A particle in an octomino

A · · ·
B C · ·
D E F G
H · · ·

A to H are unit squares. Bound the lowest eigenvalue λ of the continuum −∇² in the lettered region, with ψ = 0 on its walls. How is the kinetic energy shared between the directions?

Bounds, including the ranges in percent, are rounded outwards (lower ones down, upper ones up). Gaps and those ranges come from the printed bounds.

Enlarging the region lowers λ, so the enclosing 4×4 box gives λ ≥ π²(1/16 + 1/16) ≥ 1.233. Rounding it into a disc of the same area 8 also lowers it (Faber–Krahn), so λ ≥ 2.4048²π/8 ≥ 2.271. Along a wall-to-wall chord of length ℓ, the kinetic energy is at least π²/ℓ² per unit probability. Summed over the axis-parallel chords through a point, 1/ℓ² is 1/16 + 1/16 = 1/8 in D; 1/16 + 1/4 = 5/16 in B and E; 1/4 + 1/4 = 1/2 in C; 1/16 + 1 = 17/16 in A, F, G and H. So λ ≥ π²/8 ≥ 1.233.

The inscribed 2×2 rectangle BCDE gives λ ≤ π²/2 ≤ 4.935. A better trial state mixes the normalized ground states of three rectangles, each extended by zero: u₁ on BCDE (2×2, level 4.935), u₂ on ABDH (1×4, level 10.49) and u₃ on DEFG (4×1, level 10.49). Where they overlap, (∫uᵢuⱼ, ∫∇uᵢ·∇uⱼ) is (0.509, 1.58) for u₁u₂; (0.360, 1.12) for u₁u₃; (0.139, 0.172) for u₂u₃. These are rounded to the safe side, and ψ = 10u₁ + 2u₂ + u₃ has ∫ψ² ≥ 133.116 and ∫|∇ψ|² ≤ 632.238, so λ ≤ 4.750.

Hersch's method gives each shared edge its own number p, and adds p∫ψ² over that edge to the energy on one side and −p∫ψ² on the other, which changes nothing in total. Each square then separates into intervals with these Robin coefficients at their ends (∞ at walls), and λ is at least the lowest square's level. The table gives each interval's two coefficients and its ground state, with rounded constants and coordinates measured within the square, and adds up the exact levels, each rounded down.

square | x ends: ground state | y ends: ground state | level ≥
A | (∞, ∞): sin(πx) | (−2.4, ∞): sinh(2.36(1−y)) | 9.86 − 5.56 = 4.30
B | (∞, 0.1): sin(1.63x) | (0.1, 2.4): sin(1.19(1−y) + 0.46) | 2.66 + 1.42 = 4.08
C | (−0.1, ∞): sin(1.50(1−x)) | (−0.3, ∞): sin(1.35(1−y)) | 2.26 + 1.82 = 4.08
D | (∞, 0.2): sin(1.69x) | (2.4, −0.1): sin(1.06y + 0.42) | 2.85 + 1.12 = 3.97
E | (−0.2, 2.4): sin(0.982(1−x) + 0.39) | (∞, 0.3): sin(1.74y) | 0.96 + 3.03 = 3.99
F | (−2.4, 2.4): exp(−2.4x) | (∞, ∞): sin(πy) | −5.76 + 9.86 = 4.10
G | (−2.4, ∞): sinh(2.36(1−x)) | (∞, ∞): sin(πy) | −5.56 + 9.86 = 4.30
H | (∞, ∞): sin(πx) | (∞, −2.4): sinh(2.36y) | 9.86 − 5.56 = 4.30

Hence λ ≥ 3.97, set by D. Subdividing tightens this. Each row below uses the optimal p on its grid for the lower bound, and Rayleigh–Ritz with piecewise biquadratic functions for the upper one. Graded parts grow as 1:3:5:… from both ends.

parts per side | numbers p | functions | lower | upper | gap/upper | time
1 | 8 | 17 | 4.04 | 4.43 | 8.8% | 7 ms
2 equal | 48 | 97 | 4.14 | 4.36 | 5.0% | 10 ms
4 equal | 224 | 449 | 4.234 | 4.331 | 2.2% | 30 ms
8 equal | 960 | 1921 | 4.280 | 4.324 | 1.0% | 0.1 s
8 graded | 960 | 1921 | 4.298 | 4.320 | 0.51% | 90 ms
16 graded | 3968 | 7937 | 4.3128 | 4.3188 | 0.14% | 0.5 s

The certificate's 3.97 closes 83% of the gap between Faber–Krahn's 2.271 and the upper bound 4.3188.

Let T be the ground state's kinetic energy along the x axis. Multiplying that term by t is the same as dividing lengths along the axis by √t, and the new level is at most 4.3188 + (t − 1)T.

t | lower | upper | hence
0.25 | 2.1561 | 2.1627 | T ≤ 2.89
0.64 | 3.4160 | 3.4248 | T ≤ 2.51
0.81 | 3.8529 | 3.8623 | T ≤ 2.46
1.21 | 4.785 | 4.797 | T ≥ 2.22
1.44 | 5.282 | 5.295 | T ≥ 2.18
4 | 9.485 | 9.511 | T ≥ 1.72

With 4.3128 ≤ λ ≤ 4.3188, T is 51% to 58% of λ along x (the best trial state has 54.1%).